Temple's inequality for a well between two plateaus

(a) A particle on the line has H = −d²/dx² + V with V = 60 tanh⁴x − (1/2) tanh x (ħ²/2m = 1). E₀ is its lowest energy. Enclose E₀ from the mean and variance of H in simple states, with a proved bound on the next level.
(b) As in (a), with V = 60 tanh⁴x − 9 tanh x.

Bounds are rounded outwards (lower ones down, upper ones up), ρ is rounded down, and energy variances are rounded up. Gaps and percentages come from the rounded numbers as printed.

(a) Put t = tanh x ∈ (−1, 1), so that t′ = 1 − t² and V = 60t⁴ − t/2, which tends to 121/2 on the left and 119/2 on the right.

Let E₁ be the bottom of the rest of the spectrum. The Rosen–Morse potential V₀ = 30t² has levels eₙ = 30 − (5 − n)² while 5 − n > 0, and a continuum from 30. Since
  V − V₀ + 17/4 = 60t⁴ − 30t² − t/2 + 17/4 = 60(t² − 1/4)² + (1/2)(1 − t) ≥ 0
min–max gives E₁ ≥ 14 − 17/4 = 39/4.

If E₁ ≥ ρ, then (H − E₀)(H − ρ) ≥ 0, so a state of mean energy η < ρ and variance σ² gives Temple's bounds η − σ²/(ρ − η) ≤ E₀ ≤ η. Take ρ = 39/4.

For ψ = φ = (sech x)^(9/2), (H − 9/2)ψ = (60t⁴ − 99t²/4 − t/2)φ. Averaging over the normalized φ², (n + 9)⟨tⁿ⁺¹⟩ = n⟨tⁿ⁻¹⟩, so ⟨t⟩ = 0, ⟨t²⟩ = 1/10, ⟨t³⟩ = 0, ⟨t⁴⟩ = 1/40, ⟨t⁵⟩ = 0, ⟨t⁶⟩ = 1/112 and ⟨t⁸⟩ = 1/256. Then
  (ψ, (H − 9/2)ψ) = ⟨60t⁴ − 99t²/4 − t/2⟩ = 3/2 − 99/40 = −39/40
  ‖(H − 9/2)ψ‖² = ⟨3600t⁸ − 2970t⁶ − 60t⁵ + 9801t⁴/16 + 99t³/4 + t²/4⟩ = 225/16 − 1485/56 + 9801/640 + 1/40 = 12919/4480
so η = 9/2 − 39/40 = 141/40 and σ² = 12919/4480 − (39/40)² < 1.94. Thus E₀ ≥ 141/40 − 1.94/(39/4 − 141/40) = 6401/1992 > 3.21.

So 3.21 ≤ E₀ ≤ 3.53, a gap of 9.1% of the zero-point energy (3.52). Numerically (uncertified) E₀ ≈ 3.469. On the same scale the lower bound misses it by 7.4%, and the upper by 1.7%. Weinstein's η − σ, which is first order in σ, gives only E₀ ≥ 2.13 for this state.

(b) Put t = tanh x ∈ (−1, 1), so that t′ = 1 − t² and V = 60t⁴ − 9t, which tends to 69 on the left and 51 on the right.

The Rosen–Morse potential V₀ = 143t²/4 − 33t/4 has levels eₙ = 143/4 − (11/2 − n)² − (1089/64)/(11/2 − n)² while 11/2 − n > √66/4, and a continuum from 55/2. Since
  V − V₀ + 6 = 60t⁴ − 143t²/4 − 3t/4 + 6 = 60(t² − 3/10)² + (1/4)(t − 3/2)² + 3/80 ≥ 0
min–max gives E₁ ≥ 2111/144 − 6 = 1247/144.

Take ρ = 17/2.

For ψ = φ = e^x·(sech x)^(11/2), (H − 9/2)ψ = (60t⁴ − 143t²/4 + 2t)φ. Averaging over the normalized φ², (n + 11)⟨tⁿ⁺¹⟩ = n⟨tⁿ⁻¹⟩ + 2⟨tⁿ⟩, so ⟨t⟩ = 2/11, ⟨t²⟩ = 5/44, ⟨t³⟩ = 1/22, ⟨t⁴⟩ = 19/616, ⟨t⁵⟩ = 5/308, ⟨t⁶⟩ = 115/9856 and ⟨t⁸⟩ = 15/2816. Then
  (ψ, (H − 9/2)ψ) = ⟨60t⁴ − 143t²/4 + 2t⟩ = 285/154 − 65/16 + 4/11 = −207/112
  ‖(H − 9/2)ψ‖² = ⟨3600t⁸ − 4290t⁶ + 240t⁵ + 20449t⁴/16 − 143t³ + 4t²⟩ = 3375/176 − 22425/448 + 300/77 + 35321/896 − 13/2 + 5/11 = 5727/896
so η = 9/2 − 207/112 = 297/112 and σ² = 5727/896 − (207/112)² < 2.98. Thus E₀ ≥ 297/112 − 2.98/(17/2 − 297/112) > 2.14.

So 2.14 ≤ E₀ ≤ 2.66, a gap of 11% of the zero-point energy (4.81). Numerically (uncertified) E₀ ≈ 2.547. On the same scale the lower bound misses it by 8.5%, and the upper by 2.3%. Weinstein's η − σ, which is first order in σ, gives only E₀ ≥ 0.92 for this state.